Effective mass along ∇z from the ground state's density, in a body-centred tetragonal lattice with space group I4/m

In the infinite continuum, H = −∇² + (∇²√ρ)/√ρ has ground state √ρ, where

ρ = 1 + 0.5 C₁ − 0.2 C₂
C₁ = cos x cos y
C₂ = cos(2x − y) cos z + cos(x + 2y) cos z

The coordinates are the phases of the reciprocal basis vectors, in which ∇² = ∂x² + ∂y² + 1.5∂z². For small k along ∇z the lowest band is φ|k|². Bound φ = m/m*, which is also a mean-field condensate's superfluid fraction at this density.

Bounds are rounded outwards (lower ones down, upper ones up). Percentages come from the printed numbers.

For periodic u, the state √ρ exp(iκ(z + u)) has energy κ²J, where J = ⟨ρ|∇(z + u)|²⟩ is a mean over the cell. The best u is exact to order κ², so φ = min J/1.5. Subdivision and a term-by-term estimate prove 0.39 ≤ ρ ≤ 1.9, so φ ≥ 0.39. By Cauchy–Schwarz, any conserved current also gives a lower bound. A uniform one gives φ ≥ 1/⟨1/ρ⟩ ≥ 0.90, and straight streamlines (Leggett) the mean of each line's harmonic mean, φ ≥ 0.97. At fixed z, ρ averages to 1, so no u(z) improves on φ ≤ 1.

Any u has a residual r = ∇·ρ∇(z + u), and correcting it would lower J by exactly ⟨r (−∇·ρ∇)⁻¹ r⟩. Replacing ρ there by its extremes puts the minimum between J − R/0.39 and J − R/1.9, where R = ⟨r (−∇²)⁻¹ r⟩. These eight waves are needed, with −∇²f = tf:

wave | t | mean square
f₁ = cos(2x − y) sin z + cos(x + 2y) sin z | 6.5 | 1/2
f₂ = cos x sin z + cos y sin z | 2.5 | 1/2
f₃ = sin 2z | 6 | 1/2
f₄ = cos(2x + y) sin z + cos(x − 2y) sin z | 6.5 | 1/2
f₅ = cos 3x sin z + cos 3y sin z | 10.5 | 1/2
f₆ = cos(3x − 2y) sin z + cos(2x + 3y) sin z | 14.5 | 1/2
f₇ = cos(3x + y) sin 2z + cos(x − 3y) sin 2z | 16 | 1/2
f₈ = cos(4x − 2y) sin 2z + cos(2x + 4y) sin 2z | 26 | 1/2

∇z·∇C₁ = 0 and ∇z·∇C₂ = −1.5 f₁. So u = 0 has r = 0.3 f₁ and R = 0.3²×(1/2)/6.5 ≈ 0.006923, giving 0.9881 ≤ φ ≤ 0.9976. Next vary u in f₁.

−∇·(C₁∇f₁) = (7/8) f₂ + (11/8) f₄ + (15/8) f₅ + (19/8) f₆
−∇·(C₂∇f₁) = (3/2) f₃ + 4 f₇ + (13/4) f₈

With coefficient c₁, J = 1.5 − 0.3 c₁ + 3.25 c₁². Near its minimum, u = 0.046 f₁ has J ≈ 1.493077 and
r = 0.001 f₁ − 0.020125 f₂ + 0.0138 f₃ − 0.031625 f₄ − 0.043125 f₅ − 0.054625 f₆ + 0.0368 f₇ + 0.0299 f₈.
Then R ≈ 0.000425 (its largest parts being 24% from f₆, 21% from f₅ and 19% from f₂), so 0.99465 ≤ φ ≤ 0.99524. The best u has the symmetry of ∇z·∇ρ, and all such waves up to a cutoff give:

symmetrized waves in u | J/1.5 ≤ | φ ≥ | φ ≤ | width/(1 − φ) | time
4 with t ≤ 6.5 | 0.99529 | 0.99485 | 0.99520 | 7.1% | 2 ms
11 with t ≤ 14.5 | 0.99515 | 0.99501 | 0.99513 | 2.4% | 1 ms
29 with t ≤ 26.5 | 0.9950916 | 0.9950850 | 0.9950902 | 0.11% | 2 ms
64 with t ≤ 46.5 | 0.99508873 | 0.99508815 | 0.99508861 | 0.0094% | 2 ms
144 with t ≤ 80 | 0.99508846 | 0.99508844 | 0.99508846 | 0.00041% | 7 ms

So 1.00493578 ≤ m*/m ≤ 1.00493581. Second order in ρ − 1 gives 1 − 0.006923/1.5, which is provably too high, by about 6.0% of 1 − φ. Along ∇x, φ lies in [0.95875, 0.95876], so that direction is heavier.

Changing the modulation gives:

ρ | second order | certified φ
1 + 0.25 C₁ − 0.1 C₂ | 0.99885 | [0.99882, 0.99883]
1 − 0.2 C₂ | 0.99538 | [0.99533, 0.99534]
1 + 0.5 C₁ | 1 | 1